The 4sσ level of PH¹⁵⁺ at R = 0.8 bohr

An electron in ℝ³ has H = −½Δ − 15/r_A − 1/r_B in atomic units, with A and B fixed 0.8 apart. In ξ = (r_A+r_B)/0.8 and η = (r_B−r_A)/0.8, 4sσ has axial angular momentum m = 0, 3 nodes in ξ and no node in η. We enclose the 4sσ eigenvalue E.

Bounds are rounded outwards (lower ones down, upper ones up). Gaps and percentages come from the printed numbers, unless stated otherwise.

At R = 0 the level is the 4s state of charge 16, at −8. At large R, 4sσ becomes A's n = 4 parabolic state with n₁ = 3, n₂ = 0, at −225/32.

With E = −(25/8)p², 2r_Ar_B(H−E) splits into
X = −∂(ξ²−1)∂ + p²(ξ²−1) − 12.8ξ on ξ > 1 and Y = −∂(1−η²)∂ + p²(1−η²) − 11.2η on |η| < 1.
Let α be X's fourth eigenvalue, and β Y's lowest. Both grow with p, and they cancel at the p of 4sσ. So any p and λ with α ≥ λ ≥ −β prove E ≥ −(25/8)p², and the reverse inequalities prove the reverse.

For a lower bound take p = 1.57 and λ = 6.6, and put ν = 12.8/2p = 640/157 and x = 3.14(ξ−1). Expand in Laguerre functions, f = e^(−x/2) Σ cₖLₖ(x). X is the diagonal 6.28(k+1/2) − ν(ν−1) − 12.8, plus D†D with D = x d/dx + x/2 − 483/157. D†D is a sum of squares that link neighbouring k. Dropping the squares that reach k ≥ 5 can only lower X − 6.6. It leaves a diagonal tail ≥ 2.59 and this form, exact in the proof and rounded here:
−28.80c₀² − 22.52c₁² − 16.24c₂² − 9.961c₃² − 3.681c₄² + (3.076c₀ + c₁)² + (2.076c₁ + 2c₂)² + (1.076c₂ + 3c₃)² + (0.07643c₃ + 4c₄)².
Gaussian elimination, here and below on the exact form, gives the pivots −19.3 (c₀), −16.7 (c₁), −10.1 (c₂), 0.0825 (c₃), 11.2 (c₄). Each negative one counts an eigenvalue under λ, and with 3 negative pivots, α ≥ 6.6.

On series Σ (2l+1)uₗPₗ(η) of Legendre polynomials, Y + 6.6 has the form Σ [(2l+1)(l²+l−4.6)uₗ² + 11.2(l+1)(uₗ−uₗ₊₁)² + 2.4649(l+1)(l+2)(uₗ−uₗ₊₂)²/(2l+3)]. Dropping the squares that reach l ≥ 4 leaves a tail ≥ 15.4 and this symmetric 4×4 band matrix:
l | diagonal | to l+1 | to l+2 | pivot
0 | 8.243 | −11.2 | −1.643 | 8.24
1 | 28.76 | −22.4 | −2.958 | 13.5
2 | 64.64 | −33.6 | – | 19.5
3 | 88.36 | – | – | 9.81
With no negative pivot, β ≥ −6.6 and E ≥ −(25/8)(1.57)² ≥ −7.71.

For an upper bound keep every square, but set the coefficients with k ≥ 5 or l ≥ 4 to zero, which can only raise α and β. At p = 1.55, λ = 6.15 and ν = 128/31, X − 6.15 gives
−28.77c₀² − 22.57c₁² − 16.37c₂² − 10.17c₃² − 3.970c₄² + (3.129c₀ + c₁)² + (2.129c₁ + 2c₂)² + (1.129c₂ + 3c₃)² + (0.1290c₃ + 4c₄)² + (−0.8710c₄)²,
with pivots −19.0 (c₀), −16.5 (c₁), −10.0 (c₂), −0.00572 (c₃), 59.3 (c₄), so α < 6.15. Y + 6.15 gives Σ [(2l+1)(l²+l−5.05)uₗ² + 11.2(l+1)(uₗ−uₗ₊₁)² + 2.4025(l+1)(l+2)(uₗ−uₗ₊₂)²/(2l+3)], which is about −2.5 at (u₀, u₁, u₂, u₃) = (11, 7, 3, 1). So β < −6.15 and E < −7.50.

Keeping N Laguerre and L Legendre terms, and tuning p, gives these bounds on E. The spreads are the distances between the two bounds on α, and on β, at the true p.
N | L | α spread | β spread | lower | upper | gap/(−E) | time
0 | 0 | – | – | −14.4 | none | – | 5 ms
5 | 2 | 0.001 | 6 | −8.91 | −6.89 | 27% | 7 ms
5 | 4 | 0.001 | 0.4 | −7.65 | −7.52 | 1.7% | 7 ms
5 | 6 | 0.001 | 0.002 | −7.5370 | −7.5358 | 0.016% | 7 ms
6 | 8 | 0.0001 | 2×10⁻⁶ | −7.536266 | −7.536225 | 0.00054% | 7 ms
8 | 8 | 2×10⁻⁶ | 2×10⁻⁶ | −7.5362555 | −7.5362538 | 2.3×10⁻⁵% | 7 ms
10 | 10 | 8×10⁻⁸ | 6×10⁻¹⁰ | −7.536254445 | −7.536254415 | 4.0×10⁻⁷% | 7 ms
The first row, with no squares, solves 14p + 6.4/p − 40.96/p² = 24. With long cuts but one whole group of squares omitted, the bound is −11.3 without D†D (50% too low), −8.78 without 11.2(1−η) (17% too low) and −7.82 without p²(1−η²) (3.8% too low).

Uncertified, the eigenfunctions of X and Y for 4sσ have ⟨ξ⟩ = 2.658, ⟨ξ²⟩ = 9.763, ⟨η⟩ = 0.813 and ⟨η²⟩ = 0.693. So ⟨1/r_A⟩ = (5/2)(2.658 + 0.813)/(9.763 − 0.693) = 0.957, ⟨1/r_B⟩ = (5/2)(2.658 − 0.813)/(9.763 − 0.693) = 0.509. Their unrounded values give ⟨−½Δ⟩ = 7.32 and, by the virial theorem, dE/dR = 0.27.

Stretching PH¹⁵⁺ in 4sσ, cuts that reach a gap of 0.01% before rounding give:
R | p | N | L | E
0.4 | 0.78 | 7 | 5 | [−7.6772, −7.6766]
0.8 | 1.6 | 5 | 7 | [−7.5364, −7.5359]
1.2 | 2.3 | 5 | 7 | [−7.4498, −7.4490]
2 | 3.8 | 5 | 9 | [−7.3438, −7.3435]
3 | 5.7 | 5 | 10 | [−7.2694, −7.2690]
6 | 11 | 5 | 13 | [−7.1703, −7.1700]